Diffusion coefficient of crowding-limited Kawasaki dynamics of a lattice gas with nearest-neighbour repulsion

Each site of an infinite chain is empty (0) or holds a particle (1). Strings of adjacent sites change at these rates:
0100 ⇌ 0010: 1 both ways
0101 ⇌ 0011: 1/2 forward, 3 back
1100 ⇌ 1010: 3 forward, 1/2 back
1101 ⇌ 1011: 3/2 both ways
The equilibrium is a Markov chain along the line, in which 1 follows 0 with probability 3/4 and 0 follows 1 with probability 2/3. Particles are conserved, so there is no gap: if nothing else is conserved, hydrodynamics predicts that a wave of small wave number k relaxes at the rate Dk². Bound the Green–Kubo coefficient D.

Bounds are rounded outwards (lower ones down, upper ones up). Percentages come from the printed bounds, and the one after “at least” is rounded down.

The density is 9/17, and the particle number's variance per site is χ = (72/289)(7/12)/(17/12) = 504/4913. By the Varadhan–Spohn formula, Dχ is the infimum of ΣPc(d + δG)². The sum is over the forward moves, of probability P, rate c and particle displacement d, and δG is the change in any weighted count G of local patterns. G = 0 gives Dχ ≤ (1/17) + (3/17)(1/2) + (1/34)(3) + (3/34)(3/2) = 25/68, so D ≤ 7225/2016.

Upper bounds. Let N count a pattern, with * for any site. Scaling one count optimally removes b²/A, where b = ΣPc·d·δG and A = ΣPc·δG². For G = N(1*11) − N(11*1), the flux Pc splits by (d, δG) as (1, −1): 15/136, (1, 0): 25/136, (1, 1): 9/136, (1, 2): 1/136. The distinct gains from a pattern of up to 4 sites that contains no 0, alone or less its mirror image:
G | b | A | D ≤
N(1*11) | −1/68 | 173/1224 | 3.569
N(1*11) − N(11*1) | −1/34 | 7/34 | 3.543

Lower bounds. Take other reversible rates a, of either sign, on the same moves, such that forward minus backward rates in a window equal h(window less its last site) − h(window less its first). Then ΣPa·δG = 0 for every G, and Cauchy–Schwarz gives Dχ ≥ (ΣPad)²/Σ(Pa²/c).
With each rule padded to 4 sites, take a = 3 for 0100→0010, 1 for 0101→0011, 6 for 1100→1010, 4 for 1101→1011. Then h = 3[*1*] + 3[*11] + 2[1*1] + 3[11*] − 5[111], where brackets test a pattern. So Dχ ≥ (15/17)²/(37/17), and D ≥ 3.486.

Optimizing over all patterns, or all such rates, within a window:
sites | independent choices of a | D ≥ | D ≤ | seconds
2 | – | – | 3.584 | <0.01
3 | – | – | 3.584 | <0.01
4 | 2 | 3.489 | 3.5429 | <0.01
5 | – | – | 3.5421 | 0.01
6 | 4 | 3.499 | 3.5409 | 0.1
7 | – | – | 3.5408 | 0.1
8 | 10 | 3.5380 | 3.5407 | 0.7
10 | 32 | 3.5390 | – | 2

So 3.5390 ≤ D ≤ 3.5407, a width of 0.048% of the upper bound. The uncorrelated estimate G = 0 is too high by at least 1.2%.